An electron in a spherical shell with a metal core: local-energy bounds

In effective atomic units, H = −½∇² − 1.5/(r² − 9) acts in the 3D continuum region 3 < r < 9, with ψ = 0 on both walls. The potential is the attraction to the electron's image in a grounded metal core. Bound E, the lowest level with ℓ = 1, from both sides. Levels are counted within that sector.

Bounds are rounded outwards (lower ones down, upper ones up). Gaps come from the printed numbers.

Put r = 3 + 6x and write the radial function as f(x)/r. On 0 < x < 1,
  Hf = [−(x + 5x² + 8x³ + 4x⁴)f″ − (3 + 4x + 4x²)f]/(72x + 360x² + 576x³ + 288x⁴).
The boundary conditions are f(0) = 0 and f(1) = 0. If f > 0 inside, E lies between the extremes of the local energy e = Hf/f (Barta). For e to stay finite, f needs f″(0) = −3f′(0) and f″(1) = 0.

Degree 3 allows:
  f = x(1 − x)(2 − x) = 2x − 3x² + x³,
  f′ = 2 − 6x + 3x²,
  f″ = −6 + 6x,
  (72x + 360x² + 576x³ + 288x⁴)·Hf = 25x² + 19x³ − 16x⁴ − 28x⁵,
  e = (25 + 44x + 28x²)/(144 + 648x + 792x² − 288x⁴).
Expand both polynomials in x^j(1 − x)^(4 − j):
j | numerator | denominator | ratio
0 | 25 | 144 | 0.174
1 | 144 | 1224 | 0.118
2 | 310 | 3600 | 0.086
3 | 288 | 4104 | 0.070
4 | 97 | 1296 | 0.075
The denominators are positive, so f has no other zero and e is a weighted mean of the ratios. Rows 3 and 0 prove 0.070 ≤ E ≤ 0.174.

Degree 9 does better:
  f = x(1 − x)(26 − 13x + 26x² − 67x³ + 90x⁴ − 77x⁵ + 38x⁶ − 8x⁷) = 26x − 39x² + 39x³ − 93x⁴ + 157x⁵ − 167x⁶ + 115x⁷ − 46x⁸ + 8x⁹,
  f′ = 26 − 78x + 117x² − 372x³ + 785x⁴ − 1002x⁵ + 805x⁶ − 368x⁷ + 72x⁸,
  f″ = −78 + 234x − 1116x² + 3140x³ − 5010x⁴ + 4830x⁵ − 2576x⁶ + 576x⁷,
  (72x + 360x² + 576x³ + 288x⁴)·Hf = 169x² + 505x³ + 1159x⁴ − 2953x⁵ − 191x⁶ + 5641x⁷ − 5950x⁸ − 1892x⁹ + 5848x¹⁰ − 2336x¹¹,
  e = (169 + 674x + 1833x² − 1120x³ − 1311x⁴ + 4330x⁵ − 1620x⁶ − 3512x⁷ + 2336x⁸)/(1872 + 8424x + 12168x² + 4536x³ − 6408x⁴ − 4248x⁵ + 7560x⁶ − 5328x⁷ − 3168x⁸ + 6336x⁹ − 2304x¹⁰).
Expand both polynomials in x^j(1 − x)^(10 − j):
j | numerator | denominator | ratio
0 | 169 | 1872 | 0.09028
1 | 2364 | 27144 | 0.08709
2 | 15504 | 172224 | 0.09002
3 | 58088 | 629784 | 0.09223
4 | 134279 | 1466784 | 0.09155
5 | 203104 | 2267136 | 0.08959
6 | 209889 | 2355264 | 0.08911
7 | 147432 | 1626696 | 0.09063
8 | 65388 | 711072 | 0.09196
9 | 16020 | 178200 | 0.08990
10 | 1779 | 19440 | 0.09151
Rows 1 and 3, rounded outwards, prove 0.08709 ≤ E ≤ 0.09224. Subdivision sharpens that to 0.08908 ≤ E ≤ 0.09152, with e least near x = 0.06.

The next level in the sector is Δ ≈ 0.389 higher. Polynomials fitted to flatten e about a numerical solution's energy, checked exactly, give:
degree | lower | upper | gap/Δ | seconds
5 | 0.084 | 0.152 | 0.17 | 0.006
7 | 0.0865 | 0.0949 | 0.022 | 0.008
9 | 0.09001 | 0.09093 | 0.0024 | 0.01
11 | 0.090402 | 0.090497 | 2.4e-4 | 0.01
14 | 0.0904469 | 0.0904499 | 7.7e-6 | 0.02
17 | 0.090448326 | 0.090448406 | 2.1e-7 | 0.03

At E ≈ 0.09045 the eigenfunction's series begins x − 1.5x² + 1.50x³ − 3.85x⁴ + 8.49x⁵, and f/26 begins x − 1.5x² + 1.5x³ − 3.58x⁴ + 6.04x⁵. The printed f of degree 9 has ⟨r⟩ ≈ 5.796, against 5.795 for the eigenfunction (both uncertified). Its bounds are 0.0063 Δ apart, while its mean energy is only 1.4e-7 Δ above E (from unrounded values).

The sector's lowest level of H + gr² is concave in g, with slope ⟨r²⟩. Local-energy bounds put it above 0.0939258 at g = 0.0001, above 0.0869621 at g = −0.0001 and below 0.0904484 at g = 0. The two chords give 34.774 ≤ ⟨r²⟩ ≤ 34.863.